A particle in a polyiamond of 17 triangles

·· ·· ·· ·· ▼A ▲B ·· ··
·· ·· ·· ▼C ▲D ▼E ▲F ··
▼G ▲H ▼I ▲J ▼K ▲L ▼M ▲N
·· ·· ·· ·· ·· ▼O ▲P ▼Q

These equilateral triangles of side 1 are joined along their common edges. Bound the lowest eigenvalue λ₁ of the continuum −∇² with hard walls. How much must be known about the higher levels?

Bounds are rounded outwards (lower ones down, upper ones up), and the tabulated levels μ are rounded down and Ritz values up. Gaps come from the printed bounds.

The area is 17√3/4, so Faber–Krahn gives λ₁ ≥ 2.468. Along the three lattice directions, chord lengths ℓ are at most (4, 3, 3) in K; (4, 4, 2) in M and N; (4, 3, 2) in E and L. Each chord costs at least π²/ℓ², |∇ψ|² is 2/3 of the three squared derivatives' sum, and no triangle, listed or not, has a smaller Σ1/ℓ² than the first, so λ₁ ≥ (2π²/3)(1/16 + 1/9 + 1/9) ≥ 1.873.

Crouzeix–Raviart functions are linear on each triangle and match only at edge midpoints. Their lowest level μ obeys μu = 16u − 4s, where s sums u over the other edges of an edge's two triangles. By Collatz–Wielandt, the largest s/u for any positive u on the 18 inner edges bounds μ from below:

edge | u | s | s/u ≤
AB | 11 | 34 | 3.091
BE | 34 | 11 + 56 + 42 = 109 | 3.206
CD | 38 | 56 + 66 = 122 | 3.211
DE | 56 | 34 + 38 + 66 + 42 = 180 | 3.215
DK | 66 | 38 + 56 + 48 + 70 = 212 | 3.213
EF | 42 | 34 + 56 + 45 = 135 | 3.215
FM | 45 | 42 + 63 + 39 = 144 | 3.200
GH | 2 | 6 | 3.000
HI | 6 | 2 + 17 = 19 | 3.167
IJ | 17 | 6 + 48 = 54 | 3.177
JK | 48 | 66 + 17 + 70 = 153 | 3.188
KL | 70 | 66 + 48 + 63 + 48 = 225 | 3.215
LM | 63 | 45 + 70 + 48 + 39 = 202 | 3.207
LO | 48 | 70 + 63 + 19 = 152 | 3.167
MN | 39 | 45 + 63 + 16 = 124 | 3.180
NQ | 16 | 39 + 11 = 50 | 3.125
OP | 19 | 48 + 11 = 59 | 3.106
PQ | 11 | 16 + 19 = 35 | 3.182

So μ ≥ 16 − 4×45/14 = 22/7, from DE, EF and KL. Liu's bound 1/λ₁ ≤ 1/μ + (0.1893h)² allows for what such functions miss on triangles of side h. With h = 1 it gives λ₁ ≥ 2.824. From above, take a continuous piecewise linear ψ with these values on the lattice with h = 1/2, where dots lie on the wall:

                 ·   ·   ·
                   ·   1   ·
             ·   ·   ·   6   ·
               ·   6  12  11   ·
 ·   ·   ·   ·   ·  13  19  14   ·
   ·   0   0   2   7  16  20  13   ·
     ·   ·   ·   ·   ·  13  15   8   ·
                       ·   8   7   ·
                         ·   ·   ·

With Σψ² = 2513 and Σψψ′ = 5660 over neighbouring pairs, λ₁ ≤ 32(7539 − 5660)/(7539 + 5660) ≤ 4.556. On finer meshes, the same two methods give:

h | edges | μ | lower | upper | gap/upper | time
1/2 | 87 | 3.7446 | 3.623 | 4.546 | 20% | 9 ms
1/4 | 378 | 3.9377 | 3.903 | 4.207 | 7.2% | 10 ms
1/8 | 1572 | 4.007 | 3.998 | 4.105 | 2.6% | 30 ms
1/16 | 6408 | 4.0336 | 4.031 | 4.071 | 0.98% | 0.3 s (also bounding λ₂ to λ₅)

The finest mesh also proves λ₂ ≥ ρ = 7.54. For a normalized trial state u of energy Λ < ρ and a field σ with div σ = −Λu, let η² = ∫|σ − ∇u|². Lehmann–Goerisch gives 1/λ₁ ≤ 1/Λ + ρη²/(Λ²(ρ − Λ)).

degree | triangles | η² | lower | upper Λ | gap/upper | time
2 | 68 | 0.065 | 3.96 | 4.10 | 3.4% | 10 ms
4 | 68 | 0.016 | 4.026 | 4.061 | 0.86% | 10 ms
2 | 144, graded | 0.0114 | 4.036 | 4.0611 | 0.62% | 20 ms
4 | 220, graded | 7.7×10⁻⁵ | 4.05057 | 4.05074 | 0.0042% | 30 ms

Keep degree 4 without grading, whose lowest Ritz values are 4.061, 7.601, 11.46 and 13.29. With n states, ρ must bound level n + 1 and exceed the n-th of these.

n | source of ρ | ρ | λ₁ ≥ | gap/4.061
1 | two equal discs (Krahn–Szegő) | 4.93 | 3.973 | 2.2%
1 | h = 1/2 | 6.61 | 4.020 | 1.0%
1 | h = 1/4 | 7.25 | 4.024 | 0.91%
1 | h = 1/16 | 7.54 | 4.026 | 0.86%
2 | h = 1/16 | 11.3 | 4.035 | 0.64%
4 | h = 1/16 | 15.3 | 4.038 | 0.57%